Exactly solvable pieces for the SU(4) Heisenberg model on the bilayer square lattice, J = (1, 1/4)

SU(4) spins, each with four colours, sit on the infinite bilayer square lattice. Its 2D cell has two sites (A1, A2), and A1(1,0) is A1 shifted by (1,0) cells. Each cell's five bonds form two symmetry classes:
class 1, J₁ = 1: A1–A1(1,0), A1–A1(0,1), A2–A2(1,0), A2–A2(0,1) (in a layer, making separate nets)
class 2, J₂ = 1/4: A1–A2 (rungs, making dimers)
H = Σ J Pᵢⱼ counts each bond once, and Pᵢⱼ swaps two sites' colours. Bound the ground-state energy per site, e.

Decimal bounds are rounded outwards (lower ones down, upper ones up). Gaps and percentages come from the printed numbers.

Let pₖ be the mean of ⟨P⟩ over class k. The classes have 2 and 1/2 bonds per site, so e = 2p₁ + (1/8)p₂. An operator inequality on a small piece, averaged over its symmetry copies, constrains p₁ and p₂ in any state. Minimizing e under such constraints gives a lower bound. A piece's sites are numbered as listed. The sum C of all swaps within a set equals Σ (column − row) over the boxes of its Young diagram, which has at most four rows, and subsets' diagrams combine by the Littlewood–Richardson rule. Diagrams are given by row lengths, in the order of the C terms.

Single bonds allow −1 ≤ p₁, p₂ ≤ 1, so e ≥ −17/8, with the optimum p = (−1, −1).

Stars.
(a) On the four-arm star {A1, A1(1,0), A1(−1,0), A1(0,1), A1(0,−1)}, P₁₂+P₁₃+P₁₄+P₁₅ = C(1…5) − C(2…5) has minimum −3, at [2,1³] [2,1,1] (C = −5, −2), and next −2, for example at [2,2,1] [2,2] (C = −2, 0). Its four bonds of class 1 give 4p₁ ≥ −3, which the last optimum's −4 violates.
(b) On the five-arm star {A1, A2, A1(1,0), A1(−1,0), A1(0,1), A1(0,−1)}, P₁₂+P₁₃+P₁₄+P₁₅+P₁₆ = C(1…6) − C(2…6) has minimum −3, at [2,2,1,1] [2,2,1] (C = −5, −2) and [3,1³] [3,1,1] (C = −3, 0), and next −2, for example at [3,2,1] [3,2] (C = 0, 2). Its bonds 1–3, 1–4, 1–5, 1–6 (class 1) and 1–2 (class 2) give 4p₁ + p₂ ≥ −3, which the last optimum's −5 violates.
By (a) and (b), e = (3/8)(4p₁) + (1/8)(4p₁ + p₂) ≥ −9/8 − 3/8 = −3/2, now at p = (−3/4, 0).

Complete multipartite pieces gain nothing, as p = (−3/4, 0) still satisfies both inequalities kept for these pieces: 2p₁ + 2p₂ ≥ −4, from equal weights on the square {A1, A2(1,0), A2, A1(1,0)} (opposite corners first); and 4p₁ ≥ −4, from equal weights on the square {A1, A1(1,1), A1(1,0), A1(0,1)} (opposite corners first).

Trial states give upper bounds.
A group of n sites, antisymmetrized in n colours, has P = −1 inside. Between groups of n and m sites with s colours in common, ⟨P⟩ = s/(nm).
Colour {A1, A1(0,1)} with 1,2, {A2, A2(0,1)} with 1,3, {A1(0,2), A1(0,3)} with 3,4 and {A2(0,2), A2(0,3)} with 2,4, and repeat by (2,0) and (1,−2). Then p₁ = (4 × (−1) + 12 × 0)/16 = −1/4 and p₂ = 1/4, so e ≤ −15/32 = −0.46875.
Colour {A1, A1(−1,0), A1(0,−1), A1(−1,−1)} with 1,2,3,4 and {A2, A2(1,0), A2(0,−1), A2(1,−1)} with 1,2,3,4, and repeat by (2,0) and (0,2). Then p₁ = (8 × (−1) + 8 × 1/4)/16 = −3/8 and p₂ = 1/4, so e ≤ −23/32 = −0.71875.
Random colours have e = 17/32, and the second state gains 5/4 on that.

Each row keeps the pieces above it, except in the last column. Gaps run from the exact fractions above to the −23/32 of the second state, relative to that gain.
pieces added | inequalities kept for these pieces (the strongest for each left side) | e ≥ | gap | e ≥ from these and single bonds
single bonds | 4 | −2.1250 | 113% | −2.1250
stars | 5 | −1.5000 | 63% | −1.5000
complete multipartite pieces | 2 | −1.5000 | 63% | −2.1250
Of the inequalities kept in all rows together, three aren't printed above, as no bound in the table needs them.

So −1.5000 ≤ e ≤ −0.7187. The second state leaves slack 3/2 in (a) and 7/4 in (b). Multiplied by 3/8 and 1/8, that is 72% and 28% of the gap of 25/32. With e ≤ −23/32, single bonds and the lettered inequalities force −0.750 ≤ p₁ ≤ −0.296. Separable pairs have p₁ ≥ 0, so there are entangled bonds in class 1.

Varying J₂ alone needs no new inequality. The bound is then a broken line:
J₂ | optimal p | e ≥
0 to 1 | (−3/4, 0) | −3/2
1 to 2 | (−1/2, −1) | −1 − (1/2)J₂